Six particles with a Yukawa potential: the lowest level of each permutation symmetry

Six particles of equal mass move in the three-dimensional continuum at zero total momentum, with H = Σpᵢ²/2m + Σv(rᵢⱼ) over 15 pairs and v(r) = −exp(−0.2r)/r. Units are ħ = m = 1. Functions of their positions are sorted by Young diagrams, from the symmetric [6] to the antisymmetric [1,1,1,1,1,1]. Bound the bottom E of the spectrum for each diagram. Which orderings follow?

Bounds are rounded outwards (lower ones down, upper ones up). Gaps come from the printed numbers.

Pairs. At zero total momentum H is the sum over pairs of ap² + v with a = 2/6 (Hall–Post), so an even pair is above that operator's lowest even level, and an odd pair above its lowest odd one (0 if there is none). These are at least −0.5685 and −0.0430. On average, even pairs outnumber odd ones by the diagram's content, Σ(column − row).
Stars. H is also half the sum, over each choice of a central particle, of the others moving independently around it in ap² + v with a = 1/5 (Lévy-Leblond). They must fill its levels as if each column of the diagram were one kind of fermion. Let Fₙ be the sum of the lowest n states; labels such as 1p count the levels within a partial wave. A column of length n then contributes [(6 − n)Fₙ + nFₙ₋₁]/2. The lowest states are at or above −1.0615 (1s), −0.1537 (2s) and −0.1478 (1p ×3).
diagram | content | even, odd pairs | pairs: E ≥
[6] | 15 | 15, 0 | −8.528
[5,1] | 9 | 12, 3 | −6.951
[4,2] | 5 | 10, 5 | −5.900
[4,1,1] | 3 | 9, 6 | −5.375
[3,3] | 3 | 9, 6 | −5.375
[3,2,1] | 0 | 7.5, 7.5 | −4.587
[3,1,1,1] | −3 | 6, 9 | −3.798
[2,2,2] | −3 | 6, 9 | −3.798
[2,2,1,1] | −5 | 5, 10 | −3.273
[2,1,1,1,1] | −9 | 3, 12 | −2.222
[1,1,1,1,1,1] | −15 | 0, 15 | −0.645
Stars beat pairs for none of these; for [1,1,1,1,1,1] they give 3 F₅ ≥ −4.976.

Upper bounds come from one determinant for each column, a product that has exactly that symmetry because the columns fill nested sets of oscillator orbitals, the lowest being exp(−r²/2s), filled in the order x, y, z, xx, xy, xz, yy, …. With Q quanta, their internal kinetic energy is (Q + 7.5)/2s, and their potential energy is a sum of Talmi integrals Iₖ, the means of v in the densities r²ᵏ exp(−r²/2s). As v is concave in r², any tangent α + λr² lies above it, and that solvable problem bounds E from the same side (envelope theory). The gap to the best lower bound is relative to the size of the lower bound.
diagram | Q | ⟨V⟩ | s | E ≤ | envelope: E ≤ | gap
[6] | 0 | 15I₀ | 0.404 | −6.828 | −2.415 | 20%
[5,1] | 1 | 12I₀ + 3I₁ | 0.606 | −4.695 | −1.417 | 32%
[4,2] | 2 | (39/4)I₀ + (9/2)I₁ + (3/4)I₂ | 0.881 | −3.234 | −0.761 | 45%
[4,1,1] | 2 | 9I₀ + 6I₁ | 0.904 | −3.109 | −0.761 | 42%
[3,3] | 3 | (33/4)I₀ + (9/2)I₁ + (9/4)I₂ | 1.24 | −2.229 | −0.328 | 59%
[3,2,1] | 3 | 7I₀ + 7I₁ + I₂ | 1.3 | −2.055 | −0.328 | 55%
[3,1,1,1] | 3 | 6I₀ + 9I₁ | 1.36 | −1.919 | −0.328 | 49%
[2,2,2] | 4 | 5I₀ + 8I₁ + 2I₂ | 1.91 | −1.254 | −0.049 | 67%
[2,2,1,1] | 4 | (17/4)I₀ + (19/2)I₁ + (5/4)I₂ | 1.98 | −1.170 | −0.049 | 64%
[2,1,1,1,1] | 5 | (23/8)I₀ + (95/8)I₁ − (19/8)I₂ + (21/8)I₃ | 2.78 | −0.706 | – | 68%
[1,1,1,1,1,1] | 7 | (29/2)I₁ − 5I₂ + (11/2)I₃ | 7.07 | −0.053 | – | 92%

What follows. The bounds order 26 of the 55 pairs of diagrams, through chains of these steps: [6] is below [4,2], [4,1,1], [3,3], [3,2,1], [3,1,1,1], [2,2,2] and [2,2,1,1]; [5,1] is below [3,2,1], [3,1,1,1], [2,2,2], [2,2,1,1] and [2,1,1,1,1]; [4,2], [4,1,1] and [3,3] are below [2,1,1,1,1]; [3,2,1], [3,1,1,1], [2,2,2], [2,2,1,1] and [2,1,1,1,1] are below [1,1,1,1,1,1].